Chiral XY chain with a biquadratic coupling in the potential 0.6(1 − cos x) + 0.4(1 − cos 2x)

An infinite classical chain has planar spins at angles xᵢ, and H = Σ [W(xᵢ₊₁ − xᵢ) + V(xᵢ)], with W(d) = 1 − cos(d − a) + 0.5(1 − cos 2d) and V(x) = 0.6(1 − cos x) + 0.4(1 − cos 2x). Bound the least energy per site, E₀, over all configurations and mean twists, for a = 35°, 75°, 95°, 125°, 135° and 170°.

Bounds are rounded outwards (lower ones down, upper ones up). Gaps come from the printed bounds.

Give the link from x to y the energy W(y − x) + (V(x) + V(y))/2 + u(y) − u(x). For any bounded u the last two terms telescope, so the cheapest link bounds E₀ from below. The symmetry (x, y) → (−y, −x) allows an odd u, so take u = Σ bₘ sin mx, with m = 1 to n. A linear program chooses the bₘ, and interval arithmetic on a refined grid, with a bound on the curvature between its points, proves each minimum. By periodicity only |y − x − a| ≤ π matters.

For a = 35°, the trial state, from a search of periodic ones, has every x = 0°. It gives E₀ ≤ 0.18085, while states with mean steps of 60° and 51.4° lie 389% and 420% higher (such comparisons use unrounded energies, and omit rivals with periods over 7 sites, which can lie closer or slightly lower). With u = 0 a cheapest link runs from about −5° to 5°, and changes sin x by 0.17, which a chain cannot do on average. Percentages are relative to the upper bound.

n | bₘ | lower bound | gap
0 | – | 0.1321 | 27%
1 | 0.58 | 0.18084 | 0.0055%

For a = 75°, the trial state has every x = 0°. It gives E₀ ≤ 0.74119, while states with mean steps of 51.4° and 60° lie 48% and 56% higher. With u = 0 a cheapest link runs from about −10° to 10°, and changes sin x by 0.35.

n | bₘ | lower bound | gap
0 | – | 0.576 | 22%
1 | 0.898 | 0.74036 | 0.11%

For a = 95°, the trial state has every x = 0°. It gives E₀ ≤ 1.08716, while states with mean steps of 51.4° and 60° lie 14% and 17% higher. With u = 0 a cheapest link runs from about −12° to 12°, and changes sin x by 0.42.

n | bₘ | lower bound | gap
0 | – | 0.887 | 18%
1 | 0.517 | 1.0405 | 4.3%
2 | 0.339, 0.199 | 1.0735 | 1.3%
3 | −0.137, 0.186, 0.216 | 1.08453 | 0.24%
5 | not listed | 1.08715 | 0.00092%

For a = 125°, the trial state takes x = 0°, 180° and repeats 360° further on, a mean step of 180°. It gives E₀ ≤ 1.02643, while states with mean steps of 154.3° and 144° lie 1.7% and 2.6% higher. With u = 0 a cheapest link runs from about 5° to 169°, and changes sin x by 0.10.

n | bₘ | lower bound | gap
0 | – | 0.912 | 11%
1 | 0.04 | 0.914 | 11%
2 | 0.0235, −0.3416 | 1.02292 | 0.34%
3 | 0.1957, −0.3556, −0.0603 | 1.02433 | 0.20%
5 | not listed | 1.02635 | 0.0078%

For a = 135°, the trial state takes x = 0°, 180° and repeats 360° further on, a mean step of 180°. It gives E₀ ≤ 0.89290, while states with mean steps of 154.3° and 144° lie 7.8% and 11% higher. With u = 0 a cheapest link runs from about 4° to 171°, and changes sin x by 0.087.

n | bₘ | lower bound | gap
0 | – | 0.8112 | 9.1%
1 | 0.04 | 0.8127 | 9.0%
2 | 0, −0.35 | 0.89288 | 0.0022%

For a = 170°, the trial state takes x = 0°, 180° and repeats 360° further on, a mean step of 180°. It gives E₀ ≤ 0.61520, while states with mean steps of 154.3° and 144° lie 31% and 44% higher. With u = 0 a cheapest link runs from about 1° to 178°. A step is skipped if the linear program's unrounded optimum gains under 0.1% on the step before.

n | bₘ | lower bound | gap
0 | – | 0.61066 | 0.74%
1 | – | gains under 0.1% | –
2 | 0, −0.1 | 0.61508 | 0.020%

The lower bounds took 4 s.